A stack of two layers of electrons

Fermions with the Coulomb interaction fill parallel planes, each with density 1/(πr_s²) and a neutralizing background in that plane, with no tunnelling. In Hartree units, we bound the ground-state energy per particle, ε, for d = 1, 2 and 5.

Layer | Height z | Charge | r_s | Flavours | Mass
1 | 0 | −1 | 3 | 2 | 1
2 | d | −1 | 3 | 2 | 1

Bounds on ε are rounded outwards (lower ones down, upper ones up). Gaps and the trial's gain come from the printed numbers.

A layer with ν flavours has kinetic energy at least t = 1/(ν m r_s²), and its Fermi sea has the exchange energy −8/(3π√ν r_s). From above, each layer is independently a sea, a polarized sea or a crystal (a polarized determinant of Gaussians on a triangular lattice). Let x be its share of the particles.

Layer | Share x | t | Exchange | Best state | Kinetic | Potential
1 | 1/2 | 0.0556 | −0.200 | polarized | 0.1111 | −0.2829
2 | 1/2 | 0.0556 | −0.200 | polarized | 0.1111 | −0.2829
So Σxt = 0.0556 and ε ≤ −0.171.

From below (Onsager, Lieb–Narnhofer), smear each charge of layer i, and its background, over a ball of radius Rᵢ, and let zᵢⱼ be the layers' distances. By Newton's theorem that can only lower repulsion. The smeared energy is positive, once the self-energies 3x/(5R) are added. A sheet's potential is −2πn|z|, so unsmearing the backgrounds costs xᵢ⟨|zᵢⱼ + h − h′| − zᵢⱼ⟩/r_s,j² for each ordered pair of layers, h and h′ being heights in their balls. Within a layer that's 18xR/(35r_s²). For hollow shells 3/5 and 18/35 become 1/2 and 2/3.

d = 1 | 1 | 2
R | 2.4 | 2.4
R/r_s | 0.80 | 0.80
self-energy | 0.1250 | 0.1250
own background | 0.0686 | 0.0686
The overlap 1–2 (2.4 + 2.4 > 1) costs 0.0529. So ε ≥ 0.0556 − 0.2500 − 0.1372 − 0.0529, which certifies −0.385.

d = 2 | 1 | 2
R | 2.6 | 2.6
R/r_s | 0.87 | 0.87
self-energy | 0.1154 | 0.1154
own background | 0.0743 | 0.0743
The overlap 1–2 (2.6 + 2.6 > 2) costs 0.0191. So ε ≥ 0.0556 − 0.2308 − 0.1486 − 0.0191, which certifies −0.343.

d = 5 | 1 | 2
R | 3.2 | 3.2
R/r_s | 1.1 | 1.1
self-energy | 0.0938 | 0.0938
own background | 0.0914 | 0.0914
The overlap 1–2 (3.2 + 3.2 > 5) costs 0.0002. So ε ≥ 0.0556 − 0.1876 − 0.1828 − 0.0002, which certifies −0.315.

ε ≥ | d = 1 | d = 2 | d = 5
equal shells | −0.405 (R = 1.92) | −0.361 (R = 2.1) | −0.330 (R = 2.6)
unequal shells | −0.405 | −0.361 | −0.330
unequal balls | −0.385 | −0.343 | −0.315
best gap/0.227, the trial's gain over Σxt | 94% | 76% | 63%